The vertical singlet–triplet gap of nitrosoethylene, by partitioning

Nitrosoethylene, C₂H₃NO, is the planar all-trans zigzag CH₂–CH–N–O, numbered 1 to 4 in that order. Its chain bonds lie in the yz plane at ±30° to +y, with the even atoms towards +z, and all its angles are 120°. It has C1–C2 = 1.34, C2–N3 = 1.41, N3–O4 = 1.21 and C–H = 1.09 Å. Ĥ is the Coulomb Hamiltonian of 4 π electrons (26 more are frozen) in 4 orbitals: π₁² π₂² of Hartree–Fock (RHF) in cc-pVDZ, and the 2 virtual π combinations closest to the STO-3G space. Its rounded integrals define a finite-basis problem, not the continuum one. Energies are in mEh, with totals counted from E(RHF) = −206.691 Eh. The Fock levels are π₁ −595 (46% on O4), π₂ −405, π₃ 125 (35% on N3) and π₄ 314 (42% on C2). Percentages are uncertified weights of orbitals on atoms and, below, of vectors in excitations i → a of the RHF determinant (only the largest are listed). The active orbitals are then relaxed to minimize the mean energy of the two states below (CASSCF), and keep their names.

Bound G = E(triplet) − E(singlet) between the lowest states of each spin in these orbitals (labels in Cs), from growing sets of perturbatively selected configurations. Bounds are rounded outwards. Widths are taken from the printed bounds; other table entries, intermediate steps and diagnostics use unrounded values.

As an exception, the bounds on G come from the printed bounds on the two energies. The Ritz bound U is rounded up.

Each set starts from the heaviest configuration in its spin's lowest state, as found by an untimed diagonalization. The kept configurations give a Ritz bound U, with residual r. Replacing Ĥ's block among the others by anything smaller gives a lower bound, as a small Schur complement. Two choices are a flat floor q, and a scaled diagonal U + κ(D − U), with D each configuration's mean energy. The best q and κ are found from that whole block, and proved by Cholesky factorizations. For small r, the scaled bound is usually about U − e₂/κ, where e₂ = Σr²/(D − U) is the second-order correction.

The singlet (20 ¹A′ states) starts from RHF's occupations. Its largest second-order terms are 18.6 (π₁² → π₃²), 9.26 (π₂² → π₃²) and 8.52 (π₂² → π₄²). With a residual norm of 225.83 and q = 209, the flat bound is 106.18 − √(102.82² + 225.83²) ≈ −142.0.
kept | ms | U | ‖r‖ | q | flat bound | e₂ | κ | scaled bound | state that limits κ
1 | 2 | 3.4 | 226 | 209 | −142.0 | 60.6 | 0.31 | −126.2 | 21% π₂² → π₃²
2 | 1 | −14.8 | 195 | 230 | −123.7 | 42.3 | 0.36 | −106.1 | 22% π₁ π₂ → π₃²
4 | 1 | −24.7 | 176 | 269 | −108.3 | 34.5 | 0.48 | −88.2 | 38% π₂² → π₃²
5 | 1 | −33.7 | 163 | 280 | −107.4 | 27.2 | 0.62 | −76.8 | 29% π₂² → π₃ π₄
7 | 1 | −49.0 | 129 | 283 | −116.6 | 17.5 | 0.67 | −82.1 | 35% π₁ π₂ → π₃²
9 | 1 | −61.2 | 98.8 | 299 | −92.7 | 8.03 | 0.73 | −73.2 | 34% π₂ → π₃
With 7 kept, the scaled bound is 12 under the uncertified −70.381, and the flat one 46. Plain U − e₂ is no bound: with 1 kept it gives −57.2, above that −70.381.

The triplet (15 ³A′ states) starts from π₂ → π₃. Left outside is a state that is 65% π₁ → π₃, too low for a useful κ. With a residual norm of 178.68 and q = 145, the flat bound is 155.62 − √(10.62² + 178.68²) ≈ −23.4.
kept | ms | U | ‖r‖ | q | flat bound | e₂ | κ | scaled bound | state that limits κ
1 | 0.8 | 166.3 | 179 | 145 | −23.4 | – | – | – | 65% π₁ → π₃
2 | 1 | 124.4 | 189 | 184 | −41.9 | 55.2 | 0.28 | 7.3 | 68% π₁ → π₃
3 | 1 | 110.1 | 174 | 205 | −28.3 | 41.2 | 0.36 | 27.0 | 47% π₁ → π₃
4 | 2 | 102.1 | 162 | 337 | 11.5 | 31.9 | 0.45 | 37.7 | 32% π₁ π₂ → π₃²
5 | 2 | 91.4 | 142 | 337 | 24.3 | 24.5 | 0.46 | 43.0 | 32% π₁ π₂ → π₃²
7 | 1 | 80.3 | 123 | 458 | 41.3 | 15.8 | 0.62 | 54.2 | 45% π₁ π₂ → π₃ π₄
With 5 kept, the scaled bound is 19 under the uncertified 62.250, and the flat one 38. Plain U − e₂ is no bound: with 2 kept it gives 69.2, above that 62.250.

Row by row, with the better lower bound, G lies in [−26.8, 292.5], [22.1, 230.5], [51.7, 198.3], [71.4, 178.9], [92.0, 173.5] and [115.4, 153.5]. The last is [3.1, 4.2] eV, with a width of 29% of the uncertified |G| = 132.6 mEh. In this space the singlet is lower, as row 2 is the first to show.

Varying C1–C2, with new orbitals and 45% to 60% kept:
C1–C2 | singlet | energy | triplet | energy | G
1.20 Å | ¹A′, 91% RHF's occupations | [−41.3, −32.3] | ³A′, 60% π₂ → π₃ | [120.9, 137.1] | [153.2, 178.4]
1.34 Å | ¹A′, 89% RHF's occupations | [−73.2, −61.2] | ³A′, 72% π₂ → π₃ | [54.2, 80.3] | [115.4, 153.5]
1.50 Å | ¹A′, 86% RHF's occupations | [−55.1, −40.5] | ³A′, 78% π₂ → π₃ | [39.4, 51.2] | [79.9, 106.3]
1.60 Å | ¹A′, 83% RHF's occupations | [−28.2, −10.6] | ³A′, 81% π₂ → π₃ | [40.9, 61.2] | [51.5, 89.4]